Choosing operators to bound an electron attachment energy: 6 electrons in 6 orbitals of the singlet [C]=C=CS with its C1–C2 bond stretched to 1.40 Å

The singlet C₃H₂S (SMILES [C]=C=CS, with its heavy atoms numbered from the left), with its C1–C2 bond stretched from 1.26 to 1.40 Å. Bond lengths in Å: C2–C3 1.34. We keep 6 electrons in 6 localized RHF/6-31G orbitals, and freeze the other 30. Filled in the mean field: 1 = σ(C1–C2), 2 = sp(C1), 3 = π(C2–C3). Empty: 4 = p(C1), 5 = π*(C2–C3), 6 = σ*(C1–C2).

Let a_p and b_p remove an up and a down electron from orbital p, and E_pq = a_p†a_q + b_p†b_q. Then H = Σ h_pq E_pq + ½ Σ (pq|rs) (E_pq E_rs − δ_qr E_ps) is defined by these rounded integrals, with h_pq = h_qp and (pq|rs) = (qp|rs) = (rs|pq). Any others are set to zero. That can drop small repulsion integrals, apart from their mean field, which we add to h. With that and the rounding, this H is only a model of the active space. Energies are in millihartree.
h11 = −3217, h22 = −2484, h33 = −2142, h44 = −2326, h55 = −1673, h66 = −2082, h12 = −158, h16 = −60, h26 = −120, h34 = −153, h35 = −347, h45 = 34
(11|11) = 725, (11|22) = 409, (11|33) = 406, (11|44) = 486, (11|55) = 371, (11|66) = 668, (22|22) = 646, (22|33) = 249, (22|44) = 536, (22|55) = 208, (22|66) = 470, (33|33) = 429, (33|44) = 307, (33|55) = 437, (33|66) = 389, (44|44) = 565, (44|55) = 264, (44|66) = 516, (55|55) = 489, (55|66) = 356, (66|66) = 670
(13|13) = 35, (14|14) = 27, (15|15) = 28, (16|16) = 148, (24|24) = 89, (26|26) = 41, (34|34) = 50, (35|35) = 125, (36|36) = 16, (45|45) = 15, (46|46) = 36, (56|56) = 19
(11|16) = −16, (11|26) = 64, (11|34) = 24, (11|35) = 128, (11|45) = −44, (22|16) = 100, (22|26) = −55, (22|34) = 89, (22|35) = 48, (22|45) = −23, (33|16) = −62, (33|26) = 36, (33|34) = −51, (33|35) = 24, (33|45) = −20, (44|12) = 20, (44|16) = 91, (44|34) = 81, (44|35) = 63, (44|45) = −27, (55|16) = −77, (55|26) = 36, (55|34) = −67, (55|35) = −25, (66|26) = 43, (66|34) = 33, (66|35) = 118, (66|45) = −47
(12|16) = 26, (13|15) = 30, (13|24) = 21, (13|46) = 24, (13|56) = −22, (14|24) = 30, (14|46) = 27, (15|36) = −17, (15|46) = 15, (15|56) = −22, (16|26) = −18, (16|34) = 58, (16|35) = −35, (16|45) = 16, (23|24) = 23, (24|46) = 29, (26|35) = 16, (35|45) = −39, (36|56) = 16

Let E₁ be the lowest energy of this finite-basis H for 6 electrons with total spin 0 (sector 1), and E₂ that for 7 electrons with total spin 1/2 (sector 2), in the same orbitals. To bound E₂ − E₁ we need both energies from both sides. ⟨H⟩ is linear in the moments γ_pq = ⟨E_pq⟩ and Γ(pq|rs) = ⟨E_pq E_rs⟩ − δ_qr γ_ps, the spin-free one- and two-electron reduced density matrices (RDMs). As H is real, we can take the state to be real, with γ_pq = γ_qp and Γ(pq|rs) = Γ(rs|pq) = Γ(qp|sr). Minimizing ⟨H⟩ over all values of the moments that meet a chosen set of necessary conditions is a semidefinite program, and gives a lower bound (the variational 2-RDM method, or bootstrap).

Our operators are the excitations E_pq, the triplet excitations M_pq = √6 b_p†a_q, the singlet pairs S_pq = b_q a_p + b_p a_q, the triplet pairs T_pq = √6 a_q a_p, the hole pairs S† and T†, and c_p = √2 a_p and c†. The square roots only clear fractions. Averaging a state over all directions of its spin leaves γ and Γ unchanged, so we always do so, for trial states too. Then γ and Γ determine the averages of our operators' products. Normal ordering gives
⟨E_pq†E_rs⟩ = δ_pr γ_qs + Γ(qp|rs)
⟨M_pq†M_rs⟩ = 3δ_pr γ_qs − Γ(qp|rs) − 2Γ(qs|rp)
⟨S_pq†S_rs⟩ = Γ(pr|qs) + Γ(ps|qr)
⟨T_pq†T_rs⟩ = Γ(pr|qs) − Γ(ps|qr)
For holes, add 2δ_pq w_rs + 2δ_rs w_pq − δ_ps w_rq − δ_rq w_ps to each Γ(pq|rs), where w = δ − γ.

The N-representability conditions that we impose are:
- Sum rules, two for the number of electrons and one for the total spin: in sector 1, Σ γ_pp = 6, Σ_r Γ(pq|rr) = 5γ_pq and Σ_r Γ(pr|rq) = −γ_pq, and in sector 2, Σ γ_pp = 7, Σ_r Γ(pq|rr) = 6γ_pq and Σ Γ(pq|qp) = −12.
- Box bounds: 0 ≤ γ_pp ≤ 2, 0 ≤ Γ(pp|qq) ≤ 4, and any other γ is within ±1 and Γ within ±2.
- ⟨A†A⟩ ≥ 0 for each single operator A above.
- The square O†O has ⟨O†O⟩ ≥ 0 for every real combination O of the operators in a chosen basis, so that their moment matrix ⟨A†B⟩ is positive semidefinite. It has a block for each type of operator, and the constant 1 counts as type E. Complete blocks give the P (S, T), Q (S†, T†) and G (E, M) conditions.

This H is small enough to diagonalize, so we do that first. To make a trial state for each sector, we take the main kets of its exact lowest state, and optimize and round their amplitudes. Each trial state, which we don't normalize, gives an upper bound. In its kets, pq creates the singlet pair a_p†b_q† + a_q†b_p†, pp creates a_p†b_p†, and a lone p creates a_p†.
ψ₁ = 100|11 22 33⟩ − 18|11 22 55⟩ − 14|11 33 44⟩ − 6|22 33 66⟩ − 5|11 22 44⟩ − 4|11 22 45⟩ − 3|16 22 34⟩ − 2|11 22 35⟩ − 2|11 33 45⟩ − 2|11 33 66⟩ + 2|11 44 55⟩ − 2|13 22 56⟩ − 2|22 33 44⟩ − |11 26 35⟩ − |12 33 66⟩ + |16 22 44⟩ + |16 22 45⟩ − |22 33 55⟩ + |22 55 66⟩ + |33 44 66⟩
Its energy is U₁ ≈ −9758.091, and its correlation energy, counted from its first ket, is 58. The orbitals hold 1.99, 1.96, 1.92, 0.05, 0.07 and 0.01 electrons.

ψ₂ = 100|11 22 33 4⟩ + 85|11 22 33 5⟩ + 17|11 22 34 5⟩ − 15|11 22 55 3⟩ − 15|11 22 55 4⟩ + 7|11 22 44 3⟩ − 7|11 33 44 5⟩ − 6|22 33 66 4⟩ − 5|11 22 44 5⟩ − 5|16 22 33 4⟩ − 5|22 33 66 5⟩ − 3|11 24 33 6⟩ − 3|16 22 34 5⟩ − 2|11 26 33 5⟩ − 2|11 33 66 4⟩ − 2|13 22 56 4⟩ + 2|16 22 33 5⟩ + 2|16 22 44 3⟩ + 2|22 33 46 1⟩ − 2|22 33 55 4⟩ − |11 26 35 4⟩ + |11 26 55 3⟩ − |11 33 66 5⟩ − |12 33 66 4⟩ − |12 33 66 5⟩ + |13 22 55 6⟩ − |22 34 66 5⟩
Its energy is U₂ ≈ −9720.873, and its correlation energy, counted from the determinant of its most occupied natural orbitals, is 64. The orbitals hold 1.98, 1.99, 1.92, 0.60, 0.48 and 0.02 electrons, each rounded separately. We also solve each sector with complete blocks beforehand, and use those bounds and the exact energies to decide when to stop.

Each sector's gap is its U minus its lower bound, a gain is a rise of that bound, and the window on E₂ − E₁ is the sum of the two gaps. We use one basis for both sectors. We start with the operators that come nearest to annihilating ψ₁:
Block E: all but the constant, E11, E22, E33, E41, E42, E43, E51, E52, E53, E61, E62 and E63
Block M: all but M41, M42, M43, M51, M52, M53, M61, M62 and M63
Block S: all but S11, S12, S13, S22, S23 and S33
Block S†: all but S44†, S45†, S46†, S55†, S56† and S66†
Block T: all but T12, T13 and T23
Block T†: all but T45†, T46† and T56†
Block c: c4, c5, c6
Block c†: c1†, c2†, c3†
The bounds are then −11649 and −11555.

At each step we look for single operators or groups of up to three that would rule out either sector's minimizer, and shortlist them by cheap estimates that use the trial states. We try each candidate by solving both sectors again, and keep the one that narrows the window most per operator. Those that we show or work through are picked afterwards: the winner, the best for each sector alone, and a sample that favours the better ones. We give each with the lowest eigenvalue that its block would have at each sector's minimizer. It can gain only where that is negative. Choices are made before rounding, and ties or very near ties are broken arbitrarily. Gains, losses and computed bounds follow from the rounded gaps, so a very small gain or loss shows as zero. Moments, matrix entries, weights and other diagnostics are each rounded from unrounded values, so they can disagree in the last digits, or show as zero when small. Numbers are computed in floating point unless they are called proved. Proved bounds are rounded outwards, and their differences come from the printed numbers. By the minimizer we mean the optimal moments, taken near their analytic centre if they aren't unique.

The dual solution is a certificate: it writes ⟨H⟩ as the bound plus nonnegative terms, such as weighted squares. A term's slack is its value in ψ, so the slacks add up to the gap and show where the bound, or ψ, falls short. In a tight certificate, an operator's square can therefore have a large weight only if the operator nearly annihilates ψ. A certificate's split into squares isn't unique, so squares that we quote in different places can come from different splits.

Step 1. The gaps are 1891 and 1834. We try 23 candidates, and show 8.
Sector 1. Slack in each block or other part of the certificate, leaving out any that rounds to zero: box bounds 1737, single operators 97, E 17, M 15, S 7, S† 13, T 1, T† 4.
Sector 1. Terms with most slack, taking at most one from each block: 148(2 + Γ(16|16)) has 279; 116(2 + Γ(16|34)) has 219; 125(2 + Γ(35|35)) has 207.
Sector 2. The off-diagonal moments that lower the minimizer's energy most, relative to ψ₂, are Γ(16|22) = −1.69 (−0.11 in ψ₂; coefficient 200 in ⟨H⟩, counting every term with this moment), Γ(11|35) = −1.24 (−0.03 in ψ₂; coefficient 256 in ⟨H⟩), Γ(16|16) = −2 (−0.11 in ψ₂; coefficient 148 in ⟨H⟩) and Γ(35|35) = −2 (−0.16 in ψ₂; coefficient 125 in ⟨H⟩).
The minimizer in sector 1 has Γ(16|26) = 2 (0.02 in ψ₁; coefficient −36 in ⟨H⟩), Γ(16|16) = −2 (−0.12 in ψ₁; coefficient 148 in ⟨H⟩), γ11 = 1.82, γ66 = 0.16, Γ(16|61) = 0.00, Γ(16|62) = −0.01 and Γ(26|62) = −0.01. For O = E61 + 0.9 E16 − 0.9 E26,
⟨O†O⟩ = [γ11 + Γ(16|61)] + 0.81[γ66 + Γ(16|61)] + 0.81[γ66 + Γ(26|62)] + 1.8Γ(16|16) − 1.8Γ(16|26) − 1.62Γ(16|62) = 1.82 + 0.13 + 0.12 − 3.60 − 3.60 + 0.02 = −5.11, against 1.8 in ψ₁.
add | eigenvalue in sector 1 | in sector 2 | gain in sector 1 | in sector 2
E22, E53, E61 | −5.9 | −4.6 | 963 | 995
E33, E53, E62 | −5.8 | −5.1 | 565 | 611
E53 | −3.2 | −3.1 | 362 | 404
E61 | −3.2 | −3.2 | 616 | 627
M53 | −7.7 | −7.6 | 249 | 290
M53, M61, M62 | −14 | −14 | 630 | 680
M62 | −8.2 | −7.5 | 142 | 163
S66† | −6.5 | −6.6 | 419 | 448
We keep E61, which moves an electron from σ(C1–C2) to σ*(C1–C2). The new certificate in sector 2 has E61 in the square of E16 + 0.78 E34 + 0.71 E61 − 0.47 E35 + …, with weight 105, and its cross terms with E61 supply all of the coefficient 148 of Γ(16|16) in ⟨H⟩.

Step 2. The gaps are 1275 and 1207. We try 19 candidates, and show 7.
The minimizer in sector 1 has Γ(14|14) = −2 (−0.04 in ψ₁; coefficient 27 in ⟨H⟩), γ44 = 1.06 (0.05 in ψ₁), γ11 = 1.83, Γ(11|11) = 1.66 and Γ(44|44) = 0.21. For O = S11† + S44†,
⟨O†O⟩ = [4 − 4γ11 + 2Γ(11|11)] + [4 − 4γ44 + 2Γ(44|44)] + 4Γ(14|14) = 0.00 + 0.18 − 8.00 = −7.82, against 3.7 in ψ₁.
add | eigenvalue 1 | eigenvalue 2 | gain 1 | gain 2
E22, E53, E62 | −4.5 | −4.2 | 425 | 442
E33, E53, E62 | −3.9 | −4.2 | 398 | 457
E41 | −2.4 | −2.4 | 126 | 151
E42 | −2.4 | −2.5 | 226 | 261
S12 | −3.3 | −2.9 | 105 | 98
S33 | −7.5 | −6.4 | 355 | 335
S44† | −8.1 | −8.0 | 446 | 467
We keep S44†, which puts a singlet pair into p(C1).

Step 3. The gaps are 829 and 740. We try 18 candidates, and show 5.
The minimizer in sector 2 has Γ(15|15) = −2 (−0.02 in ψ₂; coefficient 28 in ⟨H⟩), γ55 = 1.26 (0.48 in ψ₂), γ11 = 1.86, Γ(11|11) = 1.73 and Γ(55|55) = 0.52. For O = S11† + S55†,
⟨O†O⟩ = [4 − 4γ11 + 2Γ(11|11)] + [4 − 4γ55 + 2Γ(55|55)] + 4Γ(15|15) = 0.02 + 0.00 − 8.00 = −7.98, against 2.1 in ψ₂.
add | eigenvalue 1 | eigenvalue 2 | gain 1 | gain 2
E22, E53, E62 | −4.4 | −4.1 | 412 | 430
E33, E53, E62 | −3.8 | −4.0 | 391 | 428
M53 | −6.3 | −6.5 | 223 | 276
S55† | −5.6 | −5.9 | 321 | 356
S66† | −4.1 | −4.2 | 117 | 122
We keep S55†, which puts a singlet pair into π*(C2–C3). The new certificate in sector 2 has S55† in the square of S33† − 0.85 S35† + 0.68 S55† − 0.62 S34† + …, with weight 46, and its cross terms with S55† supply all of the coefficient 125 of Γ(35|35) in ⟨H⟩.

Step 4. The gaps are 508 and 384. We try 17 candidates, and show 7.
Sector 1. Terms with most slack: 41(2 + Γ(26|26)) has 80; the square of E16 + 0.79 E34 + 0.65 E61 − 0.47 E35 + … with weight 114 has 71.
Sector 1. Off the diagonal, the energy is lowered most by γ35 = 0.22 (−0.03 in ψ₁; coefficient −694 in ⟨H⟩), Γ(16|22) = −0.45 (−0.01 in ψ₁; coefficient 200 in ⟨H⟩), Γ(16|33) = 0.68 (0.00 in ψ₁; coefficient −124 in ⟨H⟩) and Γ(26|26) = −2 (−0.04 in ψ₁; coefficient 41 in ⟨H⟩).
The minimizer in sector 1 has Γ(15|36) = 2 (0.04 in ψ₁; coefficient −34 in ⟨H⟩), γ33 = 1.04, γ66 = 0.14, Γ(11|66) = 0.02, Γ(16|35) = 0.76, Γ(16|61) = 0.02, Γ(33|55) = 0.25 and Γ(35|53) = −0.11. For O = M16 + 0.8 M53,
⟨O†O⟩ = [3γ66 − 2Γ(11|66) − Γ(16|61)] + 0.64[3γ33 − 2Γ(33|55) − Γ(35|53)] − 1.6[2Γ(15|36) + Γ(16|35)] = 0.36 + 1.75 − 7.62 = −5.51, against 3.5 in ψ₁.
add | eigenvalue 1 | eigenvalue 2 | gain 1 | gain 2
E43 | −0.48 | −0.31 | 34 | 30
E53 | −1.7 | −1.6 | 87 | 82
E62 | −2.3 | −2.1 | 129 | 128
M53 | −3.9 | −3.5 | 65 | 68
M62 | −4.8 | −4.2 | 80 | 78
S22, S33 | −5.5 | −4.4 | 119 | 105
S66† | −4.1 | −4.0 | 117 | 118
We keep E62, which moves an electron from sp(C1) to σ*(C1–C2). The new certificate in sector 1 has E62 in the square of E26 + 0.78 E35 + 0.65 E62 − 0.51 E12 + …, with weight 32, and its cross terms with E62 supply all of the coefficient 41 of Γ(26|26) in ⟨H⟩.

Step 5. The gaps are 379 and 255.9. We try 16 candidates, and show 9.
Sector 1. Terms with most slack: the square of E16 + 0.79 E34 + 0.7 E61 − 0.51 E35 + … with weight 103 has 77; 34(2 − Γ(15|36)) has 67; the square of S33† + 0.74 S55† − 0.52 S34† − 0.3 S16† + … with weight 41 has 54.
The minimizer in sector 1 has Γ(36|36) = −2 (0.00 in ψ₁; coefficient 16 in ⟨H⟩), γ33 = 1.03, γ66 = 0.14 and Γ(36|63) = −0.03. For O = E36 + 0.8 E63,
⟨O†O⟩ = [γ66 + Γ(36|63)] + 0.64[γ33 + Γ(36|63)] + 1.6Γ(36|36) = 0.11 + 0.64 − 3.20 = −2.45, against 1.2 in ψ₁.
add | eigenvalue 1 | eigenvalue 2 | gain 1 | gain 2
E11 | −0.38 | −0.27 | 20 | 10.3
E22 | −1.0 | −0.22 | 50 | 8.0
E33 | −1.2 | −0.48 | 64 | 17.8
E63 | −2.4 | −2.2 | 101 | 90.5
M51 | −2.2 | −1.6 | 72 | 64.6
M53 | −3.4 | −3.0 | 63 | 64.6
M63 | −5.7 | −4.9 | 94 | 84.6
S13 | −2.2 | −1.8 | 85 | 70.1
S56† | −2.2 | −2.0 | 82 | 76.4
We keep E63, which moves an electron from π(C2–C3) to σ*(C1–C2).

Step 6. The gaps are 278.3 and 165.4. We try 23 candidates, and show 9.
Sector 2. Terms with most slack: the square of E16 + 0.78 E34 + 0.57 E61 − 0.52 E35 + … with weight 126 has 60; the square of S33† + 0.52 S55† + 0.37 S44† + 0.33 S12† + … with weight 51 has 23.
Sector 2. Off the diagonal, the energy is lowered most by γ35 = 0.11 (−0.01 in ψ₂; coefficient −694 in ⟨H⟩), Γ(16|34) = −0.61 (−0.09 in ψ₂; coefficient 116 in ⟨H⟩) and Γ(16|33) = 0.18 (−0.10 in ψ₂; coefficient −124 in ⟨H⟩).
The minimizer in sector 1 has Γ(22|22) = 0 (1.96 in ψ₁), Γ(33|33) = 0.26 (1.91 in ψ₁), Γ(16|22) = −0.55 (−0.01 in ψ₁; coefficient 200 in ⟨H⟩), γ22 = 0.98, γ33 = 1.04, γ66 = 0.14, Γ(16|33) = 0.52, Γ(16|61) = 0.02 and Γ(22|33) = 1.27. For O = E16 + 0.9 E22 − 0.8 E33,
⟨O†O⟩ = [γ66 + Γ(16|61)] + 0.81[γ22 + Γ(22|22)] + 0.64[γ33 + Γ(33|33)] + 1.8Γ(16|22) − 1.6Γ(16|33) − 1.44Γ(22|33) = 0.16 + 0.79 + 0.83 − 0.99 − 0.83 − 1.83 = −1.87, against 0.22 in ψ₁.
add | eigenvalue 1 | eigenvalue 2 | gain 1 | gain 2
E22, E33 | −1.8 | −0.57 | 176.4 | 61.9
E22, E33, E43 | −1.9 | −0.63 | 197.4 | 91.2
E33 | −1.0 | −0.51 | 52.8 | 19.6
E43 | −0.55 | −0.38 | 43.0 | 38.8
M41, M42, M52 | −1.8 | −1.2 | 23.8 | 18.2
M51, M52 | −1.7 | −0.90 | 30.0 | 23.5
S13 | −0.66 | −0.46 | 30.3 | 18.8
S66† | −0.18 | −0.16 | 11.9 | 9.3
T23 | −0.58 | −0.0066 | 5.0 | 0.0
We keep E22 and E33. The sum E22 + E44 counts the electrons in sp(C1) and p(C1) together, and that number fluctuates much less than its parts: its variance is 0.021 in ψ₁, against 0.078 for E22 alone. The new certificate in sector 1 has E22 in the square of E16 + 0.87 E34 − 0.8 E55 + 0.46 E22 + 0.45 E44 + 0.43 E61 + …, with weight 118, and its cross terms with E22 supply 155 of the coefficient 200 of Γ(16|22) in ⟨H⟩.

Step 7. The gaps are 101.9 and 103.5. We try 18 candidates, and show 7.
The minimizer in sector 1 has Γ(16|16) = −0.28 (−0.12 in ψ₁; coefficient 148 in ⟨H⟩), γ11 = 1.96, γ66 = 0.034, Γ(11|66) = 0.016 and Γ(16|61) = 0.015. For O = M16 − 0.1 M61,
⟨O†O⟩ = [3γ66 − 2Γ(11|66) − Γ(16|61)] + 0.01[3γ11 − 2Γ(11|66) − Γ(16|61)] + 0.6Γ(16|16) = 0.055 + 0.058 − 0.168 = −0.055, against 0.013 in ψ₁.
add | eigenvalue 1 | eigenvalue 2 | gain 1 | gain 2
E43 | −0.21 | −0.24 | 21.0 | 29.3
E53 | −0.30 | −0.24 | 21.9 | 24.9
M41, M42, M52 | −0.50 | −0.51 | 10.5 | 12.0
M52 | −0.20 | −0.14 | 3.1 | 3.4
M61 | −0.15 | −0.12 | 3.5 | 2.9
S13 | −0.25 | −0.27 | 11.1 | 13.5
S56† | −0.31 | −0.30 | 8.1 | 12.2
We keep E43, which moves an electron from π(C2–C3) to p(C1).

Step 8. The gaps are 80.9 and 74.2. We try 18 candidates, and show 6.
The minimizer in sector 1 has Γ(35|35) = −0.62 (−0.34 in ψ₁; coefficient 125 in ⟨H⟩), Γ(33|33) = 1.73 and Γ(55|55) = 0.08. For O = S55 + 0.3 S33,
⟨O†O⟩ = 2Γ(55|55) + 0.18Γ(33|33) + 1.2Γ(35|35) = 0.16 + 0.31 − 0.74 = −0.27, against 0.057 in ψ₁.
add | eigenvalue 1 | eigenvalue 2 | gain 1 | gain 2
E53 | −0.29 | −0.24 | 31.9 | 26.0
M62 | −0.13 | −0.10 | 2.0 | 2.1
M63 | −0.28 | −0.25 | 9.4 | 6.9
S23 | −0.10 | −0.035 | 1.1 | 0.6
S33 | −0.39 | −0.10 | 17.1 | 2.7
S56† | −0.28 | −0.32 | 12.7 | 14.3
We keep E53, which moves an electron from π(C2–C3) to π*(C2–C3). To see why E35 and E53 go together, note that E35|11 22 55⟩ = E53|11 22 33⟩. These kets have amplitudes −18 and 100 in ψ₁, so they cancel in E35 + 0.18 E53. Its square averages to 0.0067 in ψ₁, against 0.068 for E35 alone. The new certificate in sector 1 has E53 in the square of E35 − 0.46 E16 + 0.27 E66 + 0.25 E53 + …, with weight 173, and its cross terms with E53 supply 85 of the coefficient 125 of Γ(35|35) in ⟨H⟩.

Step 9. The gaps are 49.0 and 48.2. We try 19 candidates, and show 6.
The minimizer in sector 1 has Γ(16|16) = −0.33 (−0.12 in ψ₁; coefficient 148 in ⟨H⟩), Γ(26|26) = −0.35 (−0.04 in ψ₁; coefficient 41 in ⟨H⟩), Γ(11|11) = 1.910 (1.98 in ψ₁), γ11 = 1.953, γ22 = 1.90, γ66 = 0.05, Γ(12|12) = 0.007, Γ(22|22) = 1.85 and Γ(66|66) = 0.00. For O = S11† + 0.6 S22† + 0.3 S66†,
⟨O†O⟩ = [4 − 4γ11 + 2Γ(11|11)] + 0.36[4 − 4γ22 + 2Γ(22|22)] + 0.09[4 − 4γ66 + 2Γ(66|66)] + 2.4Γ(12|12) + 1.2Γ(16|16) + 0.72Γ(26|26) = 0.01 + 0.04 + 0.34 + 0.02 − 0.40 − 0.25 = −0.24, against 0.25 in ψ₁.
add | eigenvalue 1 | eigenvalue 2 | gain 1 | gain 2
M53, M61 | −0.38 | −0.34 | 10.1 | 8.2
M53, M62 | −0.30 | −0.21 | 6.9 | 5.8
S11 | −0.12 | −0.10 | 6.5 | 3.9
S11, S22, S33 | −0.32 | −0.18 | 19.1 | 8.6
S22 | −0.20 | −0.083 | 7.1 | 2.6
S66† | −0.22 | −0.17 | 14.0 | 11.6
We keep S66†, which puts a singlet pair into σ*(C1–C2). Note that S11†|22 33 66⟩ = S66†|11 22 33⟩. These kets have amplitudes −6 and 100 in ψ₁, so they cancel in S11† + 0.06 S66†. Its square averages to 0.0020 in ψ₁, against 0.016 for S11† alone. The new certificate in sector 1 has S66† in the square of S11† + 0.57 S22† + 0.15 S44† + 0.14 S66† + …, with weight 91, and its cross terms with S66† supply 52 of the coefficient 148 of Γ(16|16) in ⟨H⟩.

Step 10. The gaps are 35.0 and 36.6. We try 22 candidates, and show 9.
Sector 1. Terms with most slack: the square of E16 − 0.55 E55 + 0.48 E34 − 0.38 E33 + … with weight 245 has 6; the square of S22† + 0.62 S11† + 0.62 S12† + 0.44 S33† + … with weight 68 has 5.
The minimizer in sector 2 has Γ(15|36) = 0.23 (0.01 in ψ₂; coefficient −34 in ⟨H⟩) and Γ(11|33) = 3.784 (3.818 in ψ₂). For A = S13† and B = S56†,
⟨A†A⟩ = 2 − γ11 − γ33 + Γ(11|33) + Γ(13|31) = 0.01
⟨A†B⟩ = Γ(15|36) + Γ(16|35) = 0.35, ⟨B†B⟩ = 2 − γ55 − γ66 + Γ(55|66) + Γ(56|65) = 1.49
So O = A − 0.2B has ⟨O†O⟩ = −0.070, against 0.038 in ψ₂.
add | eigenvalue 1 | eigenvalue 2 | gain 1 | gain 2
E11 | −0.042 | −0.043 | 4.1 | 4.9
M43, M53, M61 | −0.30 | −0.22 | 6.2 | 5.4
M53, M61 | −0.27 | −0.21 | 6.0 | 4.8
M62 | −0.047 | −0.019 | 0.6 | 0.4
M63 | −0.043 | −0.055 | 0.7 | 1.0
S11 | −0.038 | −0.040 | 1.2 | 1.2
S22 | −0.082 | −0.017 | 1.7 | 0.5
S33 | −0.13 | −0.056 | 4.5 | 1.2
S56† | −0.065 | −0.11 | 3.2 | 6.0
We keep S56†, which puts a singlet pair into π*(C2–C3) and σ*(C1–C2).

Step 11. The gaps are 31.8 and 30.6. We try 19 candidates, and show 10.
Sector 2. Terms with most slack: the square of E16 − 0.43 E55 + 0.42 E34 + 0.28 E44 + … with weight 277 has 4.2; the square of S22† + 0.99 S11† + 0.72 S12† + 0.62 S33† + … with weight 45 has 4.0.
Sector 2. Off the diagonal, the energy is lowered most by Γ(16|16) = −0.20 (−0.11 in ψ₂; coefficient 148 in ⟨H⟩), Γ(35|35) = −0.24 (−0.16 in ψ₂; coefficient 125 in ⟨H⟩), Γ(11|35) = −0.07 (−0.03 in ψ₂; coefficient 256 in ⟨H⟩) and Γ(22|34) = 0.19 (0.24 in ψ₂; coefficient 178 in ⟨H⟩).
The minimizer in sector 2 has Γ(22|33) = 3.75 (3.83 in ψ₂) and Γ(23|32) = −1.88 (−1.92 in ψ₂; coefficient 0 in ⟨H⟩). For A = T23†, B = T25† and C = T46†,
⟨A†A⟩ = 6 − 3γ22 − 3γ33 + Γ(22|33) − Γ(23|32) = 0.0143
⟨A†B⟩ = −3γ35 + Γ(22|35) − Γ(23|52) = 0.0366, ⟨B†B⟩ = 6 − 3γ22 − 3γ55 + Γ(22|55) − Γ(25|52) = 0.102
⟨A†C⟩ = Γ(24|36) − Γ(26|34) = 0.085, ⟨B†C⟩ = Γ(24|56) − Γ(26|54) = −0.12, ⟨C†C⟩ = 6 − 3γ44 − 3γ66 + Γ(44|66) − Γ(46|64) = 4.06
So O = A − 0.4B − 0.03C has ⟨O†O⟩ = −0.0030, against 0.0061 in ψ₂.
add | eigenvalue 1 | eigenvalue 2 | gain 1 | gain 2
1 | −0.0091 | −0.0072 | 3.6 | 3.3
E11 | −0.037 | −0.033 | 3.6 | 3.3
M53, M61 | −0.13 | −0.070 | 3.4 | 1.0
M53, M61, M62 | −0.15 | −0.071 | 4.0 | 1.6
M61 | −0.036 | −0.038 | 1.0 | 0.5
M62 | −0.035 | −0.012 | 0.5 | 0.2
S11 | −0.037 | −0.035 | 1.2 | 0.9
S33 | −0.13 | −0.062 | 4.1 | 1.4
S46† | −0.023 | −0.049 | 0.8 | 1.5
T46† | −0.000001 | −0.020 | 0.0 | 0.3
We keep the constant.

Step 12. The gaps are 28.17 and 27.30. We try 19 candidates, and show 4.
The minimizer in sector 1 has Γ(35|35) = −0.41 (−0.34 in ψ₁; coefficient 125 in ⟨H⟩), Γ(55|55) = 0.049 (0.062 in ψ₁) and Γ(33|33) = 1.85. For O = S55 + 0.2 S33,
⟨O†O⟩ = 2Γ(55|55) + 0.08Γ(33|33) + 0.8Γ(35|35) = 0.098 + 0.148 − 0.328 = −0.082, against 0.0024 in ψ₁.
add | eigenvalue 1 | eigenvalue 2 | gain 1 | gain 2
E42 | −0.030 | −0.021 | 1.35 | 1.63
M63 | −0.0088 | −0.015 | 0.03 | 0.29
S22 | −0.069 | −0.014 | 1.17 | 0.20
S33 | −0.13 | −0.062 | 3.07 | 1.38
We keep S33, which takes a singlet pair from π(C2–C3). Note that S55|11 22 55⟩ = S33|11 22 33⟩. These kets have amplitudes −18 and 100 in ψ₁, so they cancel in S55 + 0.18 S33. Its square averages to 0.0007 in ψ₁, against 0.12 for S55 alone. The new certificate in sector 1 has S33 in the square of S55 − 0.35 S34 + 0.21 S33 − 0.2 S16 + …, with weight 49, and its cross terms with S33 supply 42 of the coefficient 125 of Γ(35|35) in ⟨H⟩.

Step 13. The gaps are 25.10 and 25.92. We try 22 candidates, and show 8.
Sector 1. Slack by part: E 11.7, M 3.3, S 1.9, S† 6.9, T 0.9, T† 0.4.
Sector 1. Off the diagonal, the energy is lowered most by γ34 = 0.05 (0.00 in ψ₁; coefficient −306 in ⟨H⟩), Γ(16|34) = −0.18 (−0.11 in ψ₁; coefficient 116 in ⟨H⟩), Γ(16|16) = −0.17 (−0.12 in ψ₁; coefficient 148 in ⟨H⟩) and γ26 = 0.034 (0.001 in ψ₁; coefficient −240 in ⟨H⟩).
Sector 2. Slack by part: E 13.2, M 4.1, S 1.3, S† 6.2, T 0.3, T† 0.8.
The minimizer in sector 1 has Γ(15|36) = 0.17 (0.04 in ψ₁; coefficient −34 in ⟨H⟩). For A = M16, B = M35, C = M53 and D = M61,
⟨A†A⟩ = 3γ66 − 2Γ(11|66) − Γ(16|61) = 0.03
⟨A†B⟩ = −2Γ(13|56) − Γ(16|53) = −0.013, ⟨B†B⟩ = 3γ55 − 2Γ(33|55) − Γ(35|53) = 0.26
⟨A†C⟩ = −2Γ(15|36) − Γ(16|35) = −0.39, ⟨B†C⟩ = −3Γ(35|35) = 1.10, ⟨C†C⟩ = 3γ33 − 2Γ(33|55) − Γ(35|53) = 5.63
⟨A†D⟩ = −3Γ(16|16) = 0.52, ⟨B†D⟩ = −2Γ(15|36) − Γ(16|35) = −0.39, ⟨C†D⟩ = −2Γ(13|56) − Γ(16|53) = −0.01, ⟨D†D⟩ = 3γ11 − 2Γ(11|66) − Γ(16|61) = 5.86
So O = A − 0.7B + 0.2C − 0.1D has ⟨O†O⟩ = −0.16, against 0.029 in ψ₁.
add | eigenvalue 1 | eigenvalue 2 | gain 1 | gain 2
E42 | −0.029 | −0.019 | 1.41 | 1.47
E51 | −0.016 | −0.011 | 0.96 | 0.52
M53, M61 | −0.13 | −0.087 | 4.12 | 2.04
M53, M61, M62 | −0.15 | −0.087 | 4.55 | 2.51
M63 | −0.011 | −0.014 | 0.04 | 0.27
S11 | −0.033 | −0.016 | 1.39 | 0.21
S46† | −0.018 | −0.026 | 0.69 | 1.45
T12 | −0.0014 | −0.00025 | 0.08 | 0.00
We keep M53 and M61. Note that M16|22 33 66⟩ = −M61|11 22 33⟩. These kets have amplitudes −6 and 100 in ψ₁, so they cancel in M16 − 0.06 M61. Its square averages to 0.0030 in ψ₁, against 0.024 for M16 alone.

Step 14. The gaps are 20.98 and 23.88. We try 21 candidates, and show 10.
The minimizer in sector 2 has Γ(56|65) = −0.020 (−0.002 in ψ₂; coefficient 19 in ⟨H⟩), Γ(24|46) = −0.12 (−0.03 in ψ₂; coefficient 58 in ⟨H⟩), Γ(24|56) = −0.101 (−0.03 in ψ₂; coefficient 0 in ⟨H⟩), γ22 = 1.95, γ26 = 0.01, γ66 = 0.029, Γ(24|42) = −0.60, Γ(46|64) = −0.016 and Γ(46|65) = −0.009. For O = E56 + 0.9 E46 + 0.1 E42,
⟨O†O⟩ = [γ66 + Γ(56|65)] + 0.81[γ66 + Γ(46|64)] + 0.01[γ22 + Γ(24|42)] + 1.8Γ(46|65) + 0.2Γ(24|56) + 0.18[γ26 + Γ(24|46)] = 0.009 + 0.011 + 0.014 − 0.016 − 0.020 − 0.020 = −0.022, against 0.026 in ψ₂.
add | eigenvalue 1 | eigenvalue 2 | gain 1 | gain 2
E42 | −0.032 | −0.022 | 1.40 | 1.77
M43 | −0.0091 | −0.023 | 0.16 | 0.26
M63 | −0.010 | −0.011 | 0.08 | 0.11
S13 | −0.0062 | −0.0078 | 0.12 | 0.12
S22 | −0.072 | −0.0081 | 1.74 | 0.10
S23 | −0.0011 | −0.0054 | 0.02 | 0.14
S45† | −0.029 | −0.15 | 0.59 | 1.42
T13 | −0.0035 | 0 | 0.04 | 0.00
T45† | −0.0025 | −0.00092 | 0.00 | 0.01
T46† | −0.0016 | −0.0067 | 0.01 | 0.05
We keep E42, which moves an electron from sp(C1) to p(C1).

Step 15. The gaps are 19.58 and 22.11. We try 21 candidates, and show 7.
The minimizer in sector 1 has Γ(36|63) = −0.022 (−0.011 in ψ₁; coefficient 16 in ⟨H⟩) and Γ(14|41) = −0.08 (−0.05 in ψ₁; coefficient 27 in ⟨H⟩). For A = E36, B = E14, C = E41 and D = E63,
⟨A†A⟩ = γ66 + Γ(36|63) = 0.0015
⟨A†B⟩ = Γ(14|63) = 0.0003, ⟨B†B⟩ = γ44 + Γ(14|41) = 0.0073
⟨A†C⟩ = Γ(14|36) = 0.054, ⟨B†C⟩ = Γ(14|14) = −0.059, ⟨C†C⟩ = γ11 + Γ(14|41) = 1.89
⟨A†D⟩ = Γ(36|36) = −0.026, ⟨B†D⟩ = Γ(14|36) = 0.054, ⟨C†D⟩ = Γ(14|63) = 0.00, ⟨D†D⟩ = γ33 + Γ(36|63) = 1.87
So O = A − 0.5B − 0.04C + 0.03D has ⟨O†O⟩ = −0.0021, against 0.0023 in ψ₁.
add | eigenvalue 1 | eigenvalue 2 | gain 1 | gain 2
E41 | −0.0046 | −0.012 | 0.30 | 1.31
E51 | −0.0074 | −0.0047 | 0.38 | 0.19
M41, M42, M63 | −0.039 | −0.033 | 0.54 | 0.75
S13 | −0.0044 | −0.0073 | 0.09 | 0.13
S22 | −0.082 | −0.0075 | 1.22 | 0.15
S45† | −0.064 | −0.16 | 0.72 | 1.43
T46† | −0.0027 | −0.0064 | 0.02 | 0.08
We keep S45†, which puts a singlet pair into p(C1) and π*(C2–C3). Note that S45†|11 22 33 5⟩ = −0.5 S55†|11 22 33 4⟩. These kets have amplitudes 85 and 100 in ψ₂, so they cancel in S45† + 0.42 S55†. Its square averages to 0.58 in ψ₂, against 1.0 for S45† alone. The new certificate in sector 2 has S45† in the square of S45† − 0.97 S34† + 0.57 S55† − 0.5 S35† + …, with weight 20, and its cross terms with S45† supply −20 of the coefficient −134 of Γ(34|55) in ⟨H⟩.

Step 16. The gaps are 18.86 and 20.68. We try 26 candidates, and show 6.
The minimizer in sector 2 has Γ(13|46) = −0.028 (−0.015 in ψ₂; coefficient 48 in ⟨H⟩) and Γ(46|64) = −0.013 (−0.004 in ψ₂; coefficient 36 in ⟨H⟩). For A = E46, B = E31 and C = E41,
⟨A†A⟩ = γ66 + Γ(46|64) = 0.015
⟨A†B⟩ = Γ(13|46) = −0.028, ⟨B†B⟩ = γ11 + Γ(13|31) = 0.074
⟨A†C⟩ = γ16 + Γ(14|46) = −0.094, ⟨B†C⟩ = Γ(13|41) = −0.12, ⟨C†C⟩ = γ11 + Γ(14|41) = 1.36
So O = A + 0.5B + 0.1C has ⟨O†O⟩ = −0.012, against 0.013 in ψ₂.
add | eigenvalue 1 | eigenvalue 2 | gain 1 | gain 2
E41 | −0.0071 | −0.019 | 0.47 | 1.64
E52 | −0.0082 | −0.0049 | 0.28 | 0.31
M42, M63 | −0.029 | −0.025 | 0.37 | 0.50
S11, S22 | −0.074 | −0.031 | 2.14 | 0.57
S46† | −0.0082 | −0.016 | 0.21 | 0.83
T12 | −0.0017 | −0.00018 | 0.12 | 0.01
We keep E41, which moves an electron from σ(C1–C2) to p(C1). The new certificate in sector 2 has E41 in the square of E46 + 0.65 E24 + 0.62 E14 + 0.11 E41 + …, with weight 83, and its cross terms with E41 supply 18 of the coefficient 54 of Γ(14|46) in ⟨H⟩.

Step 17. The gaps are 18.39 and 19.04. We try 25 candidates, and show 8.
The minimizer in sector 2 has γ44 = 0.618 (0.605 in ψ₂) and Γ(22|44) = 1.185 (1.197 in ψ₂). For A = S24†, B = S13† and C = S46†,
⟨A†A⟩ = 2 − γ22 − γ44 + Γ(22|44) + Γ(24|42) = 0.002
⟨A†B⟩ = Γ(12|34) + Γ(14|32) = −0.0021, ⟨B†B⟩ = 2 − γ11 − γ33 + Γ(11|33) + Γ(13|31) = 0.009
⟨A†C⟩ = −γ26 + Γ(24|46) + Γ(26|44) = −0.063, ⟨B†C⟩ = Γ(14|36) + Γ(16|34) = −0.100, ⟨C†C⟩ = 2 − γ44 − γ66 + Γ(44|66) + Γ(46|64) = 1.38
So O = A + 0.8B + 0.1C has ⟨O†O⟩ = −0.010, against 0.0076 in ψ₂.
add | eigenvalue 1 | eigenvalue 2 | gain 1 | gain 2
M41 | −0.0014 | −0.0058 | 0.00 | 0.04
M41, M42 | −0.021 | −0.0090 | 0.16 | 0.18
M41, M42, M63 | −0.034 | −0.023 | 0.48 | 0.60
M52 | −0.0031 | −0.00068 | 0.04 | 0.00
S11, S22 | −0.074 | −0.030 | 2.14 | 0.68
S13 | −0.0047 | 0 | 0.08 | 0.00
S46† | −0.011 | −0.012 | 0.35 | 0.73
T45† | 0 | −0.0012 | 0.00 | 0.01
We keep S11 and S22. The new certificate in sector 1 has S11 in the square of S66 + 0.5 S55 + 0.37 S44 + 0.1 S11 + …, with weight 45, and its cross terms with S11 supply 8.6 of the coefficient 28 of Γ(15|15) in ⟨H⟩.

With 20 operators added, the gaps are 16.25 and 18.36. We stop here, because little is left to gain in this way. Complete blocks would leave 14.30 and 16.13. This is what each of the earlier choices is now worth:
operators | loss in sector 1 if removed | in sector 2
E61 | 14.9 | 17.5
S44† | 6.58 | 10.77
S55† | 2.79 | 10.03
E62 | 2.79 | 1.77
E63 | 0.31 | 0.30
E22, E33 | 121.0 | 16.6
E43 | 34.7 | 29.6
E53 | 17.0 | 11.41
S66† | 1.62 | 2.63
S56† | 0.17 | 1.32
1 | 1.80 | 1.62
S33 | 3.31 | 0.96
M53, M61 | 2.96 | 1.99
E42 | 1.25 | 2.31
S45† | 0.62 | 1.82
E41 | 0.47 | 1.75

The sum-of-squares certificate for the conditions that we chose, rounded to rational numbers and verified in exact arithmetic, proves E₁ ≥ −9774.35. These are some of its main squares:
weight | operator | slack
466 | E16 − 0.23 E55 − 0.21 E33 + 0.2 + … | 1.9
164 | E22 + 0.97 E44 + 0.54 E33 − 3.11 + … | 1.2
113 | E55 + 0.95 E33 − 0.59 E34 − 1.88 + … | 1.5
79 | S22† + 0.6 S12† + 0.26 S16† + 0.18 S34† + … | 1.0
The sum E33 + E55 counts the electrons in π(C2–C3) and π*(C2–C3) together, and that number fluctuates much less than its parts: its variance is 0.018 in ψ₁, against 0.13 for E55 alone.

The sum-of-squares certificate for the conditions that we chose, rounded to rational numbers and verified in exact arithmetic, proves E₂ ≥ −9739.24. These are some of its main squares:
weight | operator | slack
460 | E16 + 0.23 E22 + 0.2 E44 − 0.4 + … | 2.2
246 | E55 + 0.68 E33 + 0.44 E22 − 2.93 + … | 1.2
150 | S35† − 0.23 S16† − 0.16 S33† − 0.14 S55† + … | 0.4
131 | E44 + 0.75 E22 + 0.46 E34 − 2.73 + … | 1.4

With the trial states, we have proved −9774.35 ≤ E₁ ≤ −9758.09 and −9739.24 ≤ E₂ ≤ −9720.87, and so 18.85 ≤ E₂ − E₁ ≤ 53.48. In particular, sector 1 is the lower. This holds for this rounded H, and is not a bound for the real molecule. Our earlier diagonalization gave E₂ − E₁ ≈ 36.79.